Anisotropic three-photon Rabi model with a Kerr term: sixth level of a sector

A doublet (σz = ±1, σ₊ = σ₋† = |↑⟩⟨↓|) couples to an untruncated oscillator a. In units of a's quantum,
H = a†a + 1.5σz + 0.25a†²a² + 0.1(a³σ₊ + a†³σ₋) + 0.15(a†³σ₊ + a³σ₋).
Enclose the sixth-lowest eigenvalue E among the states that H connects to |0,↓⟩ (no quanta).

Bounds are rounded outwards (lower ones down, upper ones up). Gaps and percentage errors come from the printed numbers.

a³σ₊ annihilates |0,↓⟩, and a†³σ₊ and a†³σ₋ alternately generate |0,↓⟩, |3,↑⟩, |6,↓⟩, |9,↑⟩, |12,↓⟩, …. In this chain d(n) = ⟨n|H|n⟩ and β(n) = ⟨n−1|H|n⟩², counting sites from 0.
|6j,↓⟩: d(2j) = 6j − 1.5 + 0.25(6j)(6j−1) = 9j² + 4.5j − 1.5, β(2j) = 0.01(6j)(6j−1)(6j−2).
|6j+3,↑⟩: d(2j+1) = (6j+3) + 1.5 + 0.25(6j+3)(6j+2) = 9j² + 13.5j + 6, β(2j+1) = 0.0225(6j+3)(6j+2)(6j+1).
Thus d = −1.5, 6, 12, 28.5, 43.5, 69, 93, 127.5, … and β = 0, 0.135, 1.2, 11.34, 13.2, 61.425, 48.96, 179.55, ….

For any weight q > 0, a link can lower the energy by at most qψ(n)² + (β/q)ψ(n−1)², by a completed square. So H ≥ diag R, with R(n) = d(n) − q(n) − β(n+1)/q(n+1) and q(0) = 0. For the tail, q(2j) = 0.0625(6j)(6j−1) and q(2j+1) = 0.125(6j+3)(6j+2) give
R(2j) = 9j² + 4.5j − 1.5 − 0.0625(6j)(6j−1) − 0.18(6j+1) = 6.75j² + 3.795j − 1.68,
R(2j+1) = 9j² + 13.5j + 6 − 0.125(6j+3)(6j+2) − 0.16(6j+4) = 4.5j² + 8.79j + 4.61.
Beyond site 9, R(n) ≥ R(11) = 161.06 ≥ x = 69.075, so there the pivots of H − x, eliminated inwards by p(n) = d(n) − x − β(n+1)/p(n+1), are at least q(n). From q(10) = 54.375, rounding down:
p(9): 134.925 − 243.6/54.375 → 130.445
p(8): 91.425 − 394.875/130.445 → 88.397
p(7): 58.425 − 121.44/88.397 → 57.051
p(6): 23.925 − 179.55/57.051 → 20.777
p(5): −0.075 − 48.96/20.777 → −2.432
p(4): −25.575 + 61.425/2.432 → −0.319
p(3): −40.575 + 13.2/0.319 → 0.804
p(2): −57.075 − 11.34/0.804 → −71.18
p(1): −63.075 + 1.2/71.18 → −63.059
p(0): −70.575 + 0.135/63.059 → −70.573
With five negative pivots, Sylvester's law of inertia allows at most five levels below x, so E ≥ 69.075.

Cutting the chain after site 9 can only raise each level (Ritz). At x = 69.077, rounding up:
p(9): 134.923 → 134.923
p(8): 91.423 − 394.875/134.923 → 88.497
p(7): 58.423 − 121.44/88.497 → 57.051
p(6): 23.923 − 179.55/57.051 → 20.776
p(5): −0.077 − 48.96/20.776 → −2.433
p(4): −25.577 + 61.425/2.433 → −0.33
p(3): −40.577 + 13.2/0.33 → −0.577
p(2): −57.077 + 11.34/0.577 → −37.423
p(1): −63.077 + 1.2/37.423 → −63.044
p(0): −70.577 + 0.135/63.044 → −70.574
Six are negative, so E < 69.077.

Likewise, with more digits and enough sites to converge, for levels 1 to 7:
level | uncoupled | lower | upper
1 | −1.5 | −1.5182 | −1.5181
2 | 6 | 5.8073 | 5.8074
3 | 12 | 11.5317 | 11.5318
4 | 28.5 | 28.2388 | 28.2389
5 | 43.5 | 42.1224 | 42.1225
6 | 69 | 69.0762 | 69.0763
7 | 93 | 90.3590 | 90.3591
Levels 2 and 3 stay at least 5.72 apart.

Levels 5 to 7 have the mean spacing D ≈ 24.1. Each row is a separate certificate, whose pivots keep more digits than the worked ones.
last site kept | lower (pivots) | upper (chain cut there) | gap/D | time
5 | 68.89 | 71.24 | 0.098 | 6 ms
6 | 69.05 | 69.34 | 0.012 | 6 ms
7 | 69.064 | 69.084 | 8.3e-4 | 5 ms
8 | 69.07611 | 69.07647 | 1.5e-5 | 6 ms
9 | 69.0762332 | 69.0762413 | 3.4e-7 | 5 ms
10 | 69.076238777 | 69.076238858 | 3.4e-9 | 6 ms

The uncertified eigenvector's largest weights are 82.2% on |15,↑⟩, 9.3% on |18,↓⟩ and 7.9% on |12,↓⟩, with ⟨a†a⟩ ≈ 15.1 and ⟨σz⟩ ≈ 0.655. Second-order perturbation theory about site 5 gives 69 + 61.425/25.5 − 48.96/24 ≈ 69.369, which is too high by 1.2% of D.